The saturation field of the spin-½ Heisenberg ladder with second-neighbour leg bonds

Each cell n ∈ ℤ has spins aₙ and bₙ of length ½ (ħ = 1), and

H = H₀ − h Sᶻ_total, with H₀ = Σₙ [aₙ·aₙ₊₁ + bₙ·bₙ₊₁ − aₙ·bₙ + 1.5 (aₙ·aₙ₊₂ + bₙ·bₙ₊₂)].

Bracket h_sat, the least h at which the polarized state is a ground state.

Upper bounds are rounded up.

The polarized state has ⟨H₀⟩ = 2 × 1/4 − 1/4 + 2 × 1.5 × 1/4 = 1 per cell. A magnon (one spin lowered by a step) of momentum k costs an eigenvalue of h + T, where the Hermitian matrix T has

T_aa = −2 + cos k + 1.5 cos 2k, T_bb = −2 + cos k + 1.5 cos 2k, T_ab = −0.5.

With u = cos k, det(h + T) = (h + 3u² + u − 4)(h + 3u² + u − 3). This is h(h + 1) at k = 0 and (h − 2)(h − 1) at k = π. Over all k, the largest root in h occurs at cos k = −1/6. Below it a magnon lowers the energy, so h_sat ≥ h₁ = 49/12, where det(h + T) = 9(u + 1/6)²(u² + (1/3)u + 13/36).

For each spin let ν = ½ − Sᶻ and β = S⁺. Then, summing the quadratic form over sites, H = const + β†(h + T)β + V, with

V = Σₙ [ν(aₙ)ν(aₙ₊₁) + ν(bₙ)ν(bₙ₊₁) − ν(aₙ)ν(bₙ) + 1.5 [ν(aₙ)ν(aₙ₊₂) + ν(bₙ)ν(bₙ₊₂)]].

Magnons attract through ν(aₙ)ν(bₙ), so h₁ might not suffice.

From above, H is the sum of the translates of

K = (1/2) (a₂·a₃ + a₃·a₄ + b₁·b₂ + b₂·b₃) − (1/2) (a₂·b₂ + a₃·b₃) + (3/2) (a₂·a₄ + b₁·b₃) − h[(1/3) (aᶻ₂ + aᶻ₃ + aᶻ₄ + bᶻ₁ + bᶻ₂ + bᶻ₃)],

whose polarized state lies below all its states with 1, 2, 3 and 4 magnons beyond h ≈ 4.9843, 4.950, 3.322 and 2.475 respectively (no larger number needs more than the highest of these), so h_sat ≤ 4.985. Adding to K the best terms that cancel between translates gives 4.08334.

So 49/12 ≤ h_sat ≤ 4.08334, which is within 0.00001 of h₁. The upper bound comes from K with the best terms added, by a separate certificate that is not printed.

With coupling g on aₙ·aₙ₊₂ + bₙ·bₙ₊₂, the cluster b₁…a₅ confirms each h₁ as h_sat to 0.00001:

g | h₁ | reached at
0.375 | 25/12 | cos k = −2/3
0.75 | 8/3 | cos k = −1/3
2.25 | 50/9 | cos k = −1/9
3 | 169/24 ≈ 7.0417 | cos k = −1/12
4.5 | 361/36 ≈ 10.0278 | cos k = −1/18